Pairing of 24 active spin-½ fermions in momentum shells of a periodic cube: quasi-spin bounds

Above one frozen level, the model keeps four levels at ε = 0, 1, 2, 3 (in model units), with room for 6, 12, 8, 6 time-reversed pairs. Of the 24 spin-½ fermions, one in level 1 and one in level 2 stay unpaired (seniority 2), and their fixed energy 1 is left out. With p_j pairs in level j, and S₊ = Σ S_j₊ creating a pair in any state,
H = 2 p₂ + 4 p₃ + 6 p₄ − G S₊S₋, G = 0.05.
Bound the lowest energy E in this sector.

Bounds are rounded outwards (lower ones down, upper ones up), and the terms that go into them to the safe side. Gaps come from the printed numbers, unless stated otherwise.

Blocking leaves Ω = 5, 11, 8, 6 places for 11 pairs. The levels are quasi-spins 5/2, 11/2, 4, 3, with S_j₊S_j₋ = p_j(Ω_j − p_j + 1). The Fermi sea p = (5, 6, 0, 0) gives E ≤ 12 − 0.05·(5·1 + 6·6) = 9.95. The total quasi-spin is ≤ 15, so its Casimir gives S₊S₋ ≤ 11·20 = 220 and E ≥ 12 − 0.05·220 = 1. The state φ that attains 220 fills each level to 11/30, and has energy (11/30)·90 − 11 ≤ 22.000.

Schur complement. The state φ draws 11 of 30 places without replacement, so its energy variance is (11·19/29)·[388/30 − (90/30)²] ≤ 28.3472. Orthogonal to φ the quasi-spin is ≤ 14, so S₊S₋ ≤ 10·19 and H ≥ 12 − 0.05·190 = 2.5. The lower root of (22 − E)(2.5 − E) = 28.3472 gives E ≥ 1.141.

Two-level pieces. Write H as a sum of three pieces, each with one step of the spectrum and a share of G, so that E is at least the sum of their minima. With q pairs above level k, a piece is tridiagonal in q, for two quasi-spins that Perron–Frobenius makes maximal.
k | piece | quasi-spins | q | lowest ≥
1 | 2 q − 0.009 S₊S₋ | 5/2, 25/2 | 6 to 11 | 10.8460
2 | 2 q − 0.0405 S₊S₋ | 8, 7 | 0 to 11 | −3.7894
3 | 2 q − 0.0005 S₊S₋ | 12, 3 | 0 to 6 | −0.0772
Piece 1 has diagonal (10.875, 12.731, 14.623, 16.551, 18.515, 20.515) and off-diagonal −0.009·(√665, √1152, √1377, √1280, √825). Shifted by −10.8460, its pivots are 0.0290, 0.0276, 0.394, 5.42, 7.65, 9.7 > 0.
Piece 3 has diagonal (−0.077, 1.922, 3.923, 5.926, 7.931, 9.938, 11.947) and off-diagonal −0.0005·(√924, √1500, √1728, √1632, √1260, √684). Shifted by 0.0772, its pivots are 0.000200, 0.844, 4.00, 6.00, 8.01, 10.0, 12 > 0.
Summing all three, E ≥ 6.979.

Cauchy–Schwarz. With weights w = 0.201, 0.535, 0.191, 0.073 of sum 1, S₊S₋ ≤ Σ S_j₊S_j₋/w_j, so H ≥ Σ f_j(p_j) with convex f_j:
f₁ = −(0.05/0.201) p(6 − p), increments −1.244, −0.746, −0.249, 0.249, 0.746
f₂ = 2 p − (0.05/0.535) p(12 − p), increments 0.972, 1.159, 1.346, 1.533, …, 2.841
f₃ = 4 p − (0.05/0.191) p(9 − p), increments 1.906, 2.429, 2.953, 3.476, 4.000, 4.524, 5.047, 5.571
f₄ = 6 p − (0.05/0.073) p(7 − p), increments 1.890, 3.260, 4.630, 6.000, 7.370, 8.740
The 11 smallest increments end at 1.890 (next: 1.906) and give p = (5, 5, 0, 1), so E ≥ −1.2438 + 6.7289 + 0 + 1.8904 ≥ 7.375.

Barta. No off-diagonal element of H is positive, so E is at least the least local energy Hψ/ψ of any ψ > 0. With the amplitude Π x_j^p_j on each placement of the 11 pairs, Hψ/ψ = Σ 2ε_j p_j − G[11 + (Σ p_j/x_j)(Σ (Ω_j − p_j) x_j)]. For x = 1, 0.397, 0.144, 0.0974, the five lowest of the 263 fillings p and the highest are
(5, 6, 0, 0): 12 − 0.05·(11 + 20.1134·3.7214) ≥ 7.707
(0, 0, 8, 3): 50 − 0.05·(11 + 86.3564·9.6592) ≥ 7.743
(0, 0, 7, 4): 52 − 0.05·(11 + 89.6789·9.7058) ≥ 7.929
(0, 0, 6, 5): 54 − 0.05·(11 + 93.0014·9.7524) ≥ 8.100
(0, 0, 5, 6): 56 − 0.05·(11 + 96.3239·9.799) ≥ 8.256
(5, 0, 0, 6): 36 − 0.05·(11 + 66.6017·5.519) ≥ 17.071
So E ≥ 7.707.

The projected BCS state (S₁₊ + 0.24 S₂₊ + 0.052 S₃₊ + 0.027 S₄₊)¹¹|blocked⟩/11! has a squared norm of about 3.23×10⁻⁵, the t¹¹ coefficient of (1 + t)⁵ (1 + 0.0576 t)¹¹ (1 + 0.002704 t)⁸ (1 + 0.000729 t)⁶. It has ⟨p⟩ ≈ 4.78, 5.80, 0.349, 0.0723 and, from unrounded values, Σ 2ε_j⟨p_j⟩ ≤ 13.42511 and ⟨S₊S₋⟩ ≥ 90.81722, so E ≤ 13.42511 − 0.05·90.81722 ≤ 8.8843. Barta's least and greatest local energies Hψ/ψ for a converged ψ > 0 (263 components, 20 ms) give 8.8683 ≤ E ≤ 8.8684, with ⟨p⟩ ≈ 4.79, 5.78, 0.354, 0.0767. That upper bound is a gain of 1.0816 on the sea, of which this projected state misses 1.5%.

The column G = 0.05 gives the gap from each lower bound above to 8.8684, as a share of that gain. The other two use their own gains, and retuned, unrounded bounds.
method | G = 0.0125 | G = 0.05 | G = 0.2 | time
Casimir | 4253% | 727% | 85% | <1 ms
Schur | 6040% | 714% | 63% | <1 ms
two-level pieces | 666% | 175% | 13% | 30 ms
Cauchy–Schwarz | 673% | 138% | 31% | 50 ms
Barta | 319% | 107% | 7.8% | 30 ms